Choosing moments to bound the energy of the indenyl anion in the extended Hubbard model

The neutral parent is C₉H₇, with the SMILES [CH]1C=Cc2ccccc21. Its nine carbons, numbered in that order, have one π orbital each, and the 10 bonds are 1–2–…–9, 1–9 and 4–9. The Hamiltonian is H = −t Σ hᵢⱼ + U Σ nᵢ↑nᵢ↓ + V Σ (nᵢ − 1)(nⱼ − 1), where hᵢⱼ = Σσ (c†ᵢσ cⱼσ + h.c.) hops along a bond. Here t = 1, U = 3 and V = 1 on the bonds, so energies are in units of t.

E₀ is the lowest energy of this finite lattice model with 10 π electrons. Which of 11 families of constraints raise a lower bound on it most cheaply?

Bounds are rounded outwards (lower ones down, upper ones up), and in the table of candidates, shares between 1.5% and 2% are rounded down. Unless stated otherwise, gaps and percentages come from the printed numbers.

The Hückel levels are −2.323, −1.545, −1.194, −0.729, −0.295, 0.902, 1.295, 1.695 and 2.194, so 10 free electrons close a shell below a gap of 1.197, at a total of −12.17. With the interaction, the best determinant found gives E₀ ≤ −5.5644, and a Lanczos vector of spin 0 over 15,876 determinants gives E₀ ≤ −6.2461. Their difference, 0.6817, serves as the correlation energy.

A ground state makes the matrix ⟨A†B⟩ positive semidefinite for A, B in any list of operators, and has ⟨A†(Σnᵢ − 10)⟩ = 0, so the least ⟨H⟩ under these conditions is a lower bound. The first list has 1, cᵢσ, nᵢ, nᵢ↑nᵢ↓, cᵢ↑cᵢ↓, the spins Sᵢ and their adjoints. Averaging over spin rotations and the symmetry (1↔3, 4↔9, 5↔8, 6↔7) leaves 146 unknown moments, and the bound is −9.8603. No state has the optimal moments found. They make atom 6 empty, single and double with probabilities p₀ = 0.000, p₁ = 0.921 and p₂ = 0.079, for which Cauchy–Schwarz limits √(⟨h₅₆⟩² + ⟨h₆₇⟩²) to √(8p₁)(√p₀ + √p₂) = 0.76, yet they have √(1.440² + 1.166²) = 1.85.

At atom 4 the equations of motion are
  [c₄↑, H] = −c₃↑ − c₅↑ − c₉↑ + 3n₄↓c₄↑ + φc₄↑,
  [n₄↓c₄↑, H] = 3n₄↓c₄↑ + φn₄↓c₄↑ − (n₄↓c₃↑ − S⁻₄c₃↓ + c†₃↓c₄↑c₄↓) − (n₄↓c₅↑ − S⁻₄c₅↓ + c†₅↓c₄↑c₄↓) − (n₄↓c₉↑ − S⁻₄c₉↓ + c†₉↓c₄↑c₄↓),
where φ = (n₃ − 1) + (n₅ − 1) + (n₉ − 1) is the potential of the other atoms.
They suggest some of these 11 candidates, each taken together with adjoints, spin-rotated images and i ↔ j:
- Hubbard operators: nᵢ↓cᵢ↑ on the 9 atoms
- bond hops: c†ᵢσ cⱼσ′ on the 10 bonds
- bond pairs: cᵢσ cⱼσ′ on the 10 bonds
- spin-dressed electrons: Sᶻᵢcⱼ↑ + S⁻ᵢcⱼ↓ on the 10 bonds
- charge-dressed electrons: nᵢcⱼ↑ on the 10 bonds
- pair-dressed holes: c†ⱼ↓cᵢ↑cᵢ↓ on the 10 bonds
- spin twists: Sᵢ×Sⱼ on the 10 bonds
- distant spin dressings: Sᶻᵢcₖ↑ + S⁻ᵢcₖ↓ on the 13 pairs i, k two bonds apart
- distant hops: c†ᵢσ cₖσ′ on the 13 pairs i, k two bonds apart
- two-site density matrices: ρ ⪰ 0 on the 10 bonds
- stationarity conditions: ⟨[H, A†B]⟩ = 0, true of any eigenstate, for A and B of the form cᵢ↑ or nᵢ↓cᵢ↑

Each round tries every candidate left. The table gives the share of the remaining gap that it closes, and in brackets the moments that it adds. Of those that close at least 2% and a third of the round's largest share, the best per added moment is kept. A row ends when its family is kept. We stop after six rounds. Figures for sets whose bounds aren't printed use unrounded values.

candidate | round 1 | round 2 | round 3 | round 4 | round 5 | round 6
Hubbard operators | 41% (56) | 31% (40)
bond hops | 75% (211) | 65% (201) | 57% (201) | 4% (181) | 7% (161) | 10% (154)
bond pairs | 21% (96) | 6% (86) | 0% (86) | 0% (79) | 0% (72) | <0.1% (59)
spin-dressed electrons | 0% (174) | 16% (158) | 13% (228) | 29% (362)
charge-dressed electrons | 34% (174) | 11% (158) | 71% (228)
pair-dressed holes | 23% (162) | 11% (152) | 0.3% (222) | 13% (362) | 23% (490)
spin twists | 0% (25) | 3% (25) | 0% (25) | 0% (25) | 0% (25) | 0% (25)
distant spin dressings | 0% (260) | 3% (260) | 1% (319) | 13% (519) | 16% (640) | 19% (786)
distant hops | 6% (291) | 3% (291) | 3% (278) | 0.5% (247) | 1.6% (223) | 1.8% (223)
two-site density matrices | 30% (16)
stationarity conditions | 0% (68) | 0% (68) | 0% (68) | 1% (49) | 1% (49) | 1.5% (42)

round | added | moments | largest block | seconds for the kept set | E₀ ≥ | gap/correlation energy
1 | two-site density matrices | 162 | 10 | 0.3 | −8.7693 | 370%
2 | Hubbard operators | 202 | 10 | 0.3 | −7.9945 | 256%
3 | charge-dressed electrons | 430 | 20 | 0.6 | −6.7466 | 73%
4 | spin-dressed electrons | 792 | 30 | 2.1 | −6.5993 | 52%
5 | pair-dressed holes | 1282 | 40 | 5.1 | −6.5198 | 40%
6 | bond hops | 1436 | 40 | 6.3 | −6.4933 | 36%

The charge-dressed electrons work together with the Hubbard operators: they raise the bound by 0.287 in round 2, but by 1.2479 in round 3. Once the charge-dressed electrons are in, the gain from bond hops falls from 0.995 to 0.022. Leaving one family out of the final set multiplies its gap by 1.00 (two-site density matrices), 1.71 (Hubbard operators), 2.0 (charge-dressed electrons), 1.69 (spin-dressed electrons), 1.33 (pair-dressed holes) and 1.11 (bond hops).

Here are some uncertified moments of the optima found, beside the symmetry-averaged trial state's. Spin correlations are left out where the energy needn't fix them yet.

moment | round 1 | round 2 | round 6 | trial state
⟨n₁⟩ | 1.252 | 1.261 | 1.190 | 1.216
⟨n₂⟩ | 1.131 | 1.135 | 1.098 | 1.099
⟨n₄⟩ | 1.062 | 1.009 | 1.095 | 1.099
⟨n₅⟩ | 1.065 | 1.088 | 1.078 | 1.056
⟨n₆⟩ | 1.056 | 1.074 | 1.089 | 1.080
⟨n₁↑n₁↓⟩ | 0.278 | 0.361 | 0.290 | 0.319
⟨n₂↑n₂↓⟩ | 0.214 | 0.277 | 0.238 | 0.248
⟨n₄↑n₄↓⟩ | 0.165 | 0.243 | 0.254 | 0.263
⟨n₅↑n₅↓⟩ | 0.117 | 0.248 | 0.217 | 0.215
⟨n₆↑n₆↓⟩ | 0.119 | 0.241 | 0.228 | 0.231
⟨h₁₂⟩ | 1.293 | 1.280 | 1.238 | 1.258
⟨h₁₉⟩ | 1.153 | 1.127 | 1.103 | 1.124
⟨h₄₅⟩ | 1.196 | 1.132 | 1.045 | 1.032
⟨h₄₉⟩ | 0.893 | 0.954 | 0.880 | 0.895
⟨h₅₆⟩ | 1.305 | 1.378 | 1.312 | 1.386
⟨S₁·S₂⟩ | – | – | −0.240 | −0.220
⟨S₁·S₉⟩ | – | – | −0.188 | −0.170
⟨S₄·S₅⟩ | – | – | −0.171 | −0.148
⟨S₄·S₉⟩ | – | – | −0.108 | −0.098

The mean occupations per one-electron orbital, each rounded on its own, are:

level | round 1 | round 2 | round 6 | trial state
−2.323 | 2.000 | 1.996 | 1.984 | 1.979
−1.545 | 1.999 | 1.995 | 1.964 | 1.959
−1.194 | 1.997 | 1.989 | 1.951 | 1.947
−0.729 | 1.990 | 1.975 | 1.890 | 1.940
−0.295 | 1.998 | 1.946 | 1.810 | 1.917
0.902 | 0.007 | 0.057 | 0.195 | 0.090
1.295 | 0.005 | 0.022 | 0.126 | 0.076
1.695 | 0.004 | 0.014 | 0.049 | 0.052
2.194 | 0.0005 | 0.006 | 0.029 | 0.039

With the multipliers checked in interval arithmetic, the families kept give −6.4933 ≤ E₀ ≤ −6.2461. For other values of V, here is the bracket with the first list and Hubbard operators, and the share of it that one more family closes.

V | 0 | 0.375 | 0.75 | 1.5 | 3
E₀ ≤ | −5.009 | −5.405 | −5.877 | −7.173 | −13.549
E₀ ≥ | −5.612 | −6.520 | −7.576 | −10.345 | −18.814
bond hops | 0.2% | 41% | 58% | 71% | 57%
bond pairs | 0% | 0% | 0% | 0% | 5%
spin-dressed electrons | 54% | 20% | 7% | 0.4% | 3%
charge-dressed electrons | 18% | 58% | 73% | 78% | 72%
pair-dressed holes | 3% | 2% | 1% | 0.2% | 1%
spin twists | 0% | 0% | 0% | 0% | 0%
distant spin dressings | 39% | 15% | 5% | 0.2% | 2%
distant hops | 0% | 3% | 5% | 11% | 6%
two-site density matrices | 0.4% | 24% | 22% | 14% | 18%
stationarity conditions | 0.2% | 0% | 0% | 0% | 0%